A dilute three-dimensional Bose gas with two repulsive steps

Spinless bosons fill space, with ħ = mass = 1 and a pair potential v(r) that is 16 up to r = 0.2, 1 up to r = 1 and 0 beyond. We bound the ground-state energy per particle, e, in the thermodynamic limit, at the densities n = 0.00002, n = 0.000002, n = 2×10⁻¹¹ and n = 10⁻¹⁹.

Bounds on e are rounded outwards (lower ones down, upper ones up), and the gaps between them come from the printed numbers. Each k² is rounded down.

Solve ∇²f = vf outwards, with sinh(κr)/r and cosh(κr)/r, κ = √v: κ = 4 gives f′/f = 1.024 at r = 0.2 and κ = 1 gives f′/f = 0.33756 at r = 1. Matching 1 − a/r gives the scattering length a = 0.33756/1.33756 = 0.25237. Energies marked * are in units of the dilute limit, 2πna. The mean field would give e* ≤ 1.480.

Dyson's lemma. If −∇²f + vf = k²f has f > 0 and f′ ≥ 0 up to R, then integrating along rays in the other particles' Voronoi cells gives H ≥ k²X/2, where X counts the particles with a neighbour within R. The others form a packing, so their share is at most √2/(nR³) (Hales), and e ≥ k²(1 − share)/2.

From above, take such an f with f′(b) just above 0, scaled to 1 from b on. Its product over pairs has e = (n/2)∫g(v − ½∇²ln f) (Jackson–Feenberg). The bracket is nonnegative, and as f ≤ 1 the pair distribution obeys g ≤ f²/(1 − h)², with h = n∫(1 − f²). So e ≤ e₂/(1 − h)², where e₂ = (n/2)∫(f′² + vf²).

Quantity | n = 0.00002 | n = 0.000002 | n = 2×10⁻¹¹ | n = 10⁻¹⁹
na³ | 3.21×10⁻⁷ | 3.21×10⁻⁸ | 3.21×10⁻¹³ | 1.61×10⁻²¹
R | 51 | 120 | 5500 | 3.2×10⁶
k² | 0.00000575 | 4.39×10⁻⁷ | 4.55×10⁻¹² | 2.31×10⁻²⁰
packed share | 0.533 | 0.4092 | 0.425 | 0.4316
e* ≥ | 0.0423 | 0.0408 | 0.0412 | 0.0414
b | 20 | 40 | 2000 | 10⁶
h | 0.00510 | 0.00204 | 0.0000508 | 6.34×10⁻⁸
e₂* | 1.0153 | 1.0076 | 1.00015 | 1.0000
e* ≤ | 1.0258 | 1.0118 | 1.0003 | 1.0001

Cells (Lieb–Yngvason). In Neumann cells of side ℓ, keep a share η of the kinetic energy, with gap Δ = ηπ²/(2ℓ²), and turn the rest into UX, with U = (1 − η)k²/2. In the constant state |0⟩ of p particles, let q be the chance that a pair is within R, and q₀ ≤ 1 its value without walls. Then ⟨X⟩ ≥ x = p(q/q₀)(1 − (1 − q₀)^(p−1)), and counting pairs gives ⟨X²⟩/⟨X⟩ ≤ w = min(p, p(p − 1)q[2 + (p − 2)(4q₀ + (p − 3)q)]/x). Since X ≥ X|0⟩⟨0|X/⟨X⟩, the cell's energy Eₚ is at least the smaller root of E² − (Δ + Uw)E + ΔUx, and E₁ = 0. If Eₚ ≥ μp − c up to a p at which Eₚ ≥ μp, superadditivity extends that to all p, and e ≥ μ − c/(nℓ³). The tables show a few p, and their x, w and Eₚ* use unrounded inputs.

n = 0.00002: ℓ = 53, R = 16, k² = 0.00019 and η = 0.26 give Δ* = 14.4, U* = 2.22 and q = 0.07999. Take μ* = 0.4635.
p | 2 | 7 | 11
x | 0.1600 | 2.528 | 5.391
w | 2.000 | 7.000 | 11.00
Eₚ* | 0.2752 | 2.998 | 5.111
Eₚ* − μ*p | −0.6518 | −0.2465 | 0.0125
The worst of all p ≤ 11 is p = 2, so e* ≥ 0.4635 − 0.6518/2.97754, which certifies 0.244.

n = 0.000002: ℓ = 120, R = 33, k² = 0.0000213 and η = 0.27 give Δ* = 29.2, U* = 2.45 and q = 0.06261. Take μ* = 0.6496.
p | 2 | 4 | 10 | 16
x | 0.1252 | 0.6877 | 4.022 | 8.569
w | 2.000 | 3.083 | 10.00 | 16.00
Eₚ* | 0.2649 | 1.392 | 6.037 | 10.60
Eₚ* − μ*p | −1.0343 | −1.2064 | −0.459 | 0.2064
The worst of all p ≤ 16 is p = 4, so e* ≥ 0.6496 − 1.2064/3.456, which certifies 0.300.

n = 2×10⁻¹¹: ℓ = 9900, R = 1100, k² = 5.69×10⁻¹⁰ and η = 0.11 give Δ* = 175, U* = 7.98 and q = 0.005054. Take μ* = 1.233.
p | 2 | 9 | 19 | 37 | 54
x | 0.01011 | 0.3567 | 1.647 | 6.098 | 12.50
w | 2.000 | 2.421 | 3.953 | 9.738 | 19.21
Eₚ* | 0.07398 | 2.599 | 11.81 | 40.04 | 66.71
Eₚ* − μ*p | −2.39202 | −8.498 | −11.617 | −5.581 | 0.128
The worst of all p ≤ 54 is p = 19, so e* ≥ 1.233 − 11.617/19.40598, which certifies 0.634.

n = 10⁻¹⁹: ℓ = 1.2×10⁷, R = 360000, k² = 1.62×10⁻¹⁷ and η = 0.023 give Δ* = 4970, U* = 49.9 and q = 0.0001093. Take μ* = 1.810.
p | 2 | 86 | 173 | 438 | 703
x | 0.0002186 | 0.7953 | 3.222 | 20.42 | 51.87
w | 2.000 | 2.813 | 5.306 | 23.50 | 58.21
Eₚ* | 0.01070 | 38.90 | 157.4 | 981.1 | 2313
Eₚ* − μ*p | −3.6093 | −116.76 | −155.73 | 188.32 | 1040.57
The worst of all p ≤ 703 is p = 173, so e* ≥ 1.810 − 155.73/172.8, which certifies 0.908.

Result | n = 0.00002 | n = 0.000002 | n = 2×10⁻¹¹ | n = 10⁻¹⁹
e* ≥, cells reoptimized for Temple's Ux(Δ − Uw)/(Δ − Ux) | 0.217 | 0.267 | 0.625 | 0.908
best gap/upper bound | 76% | 70% | 37% | 9.2%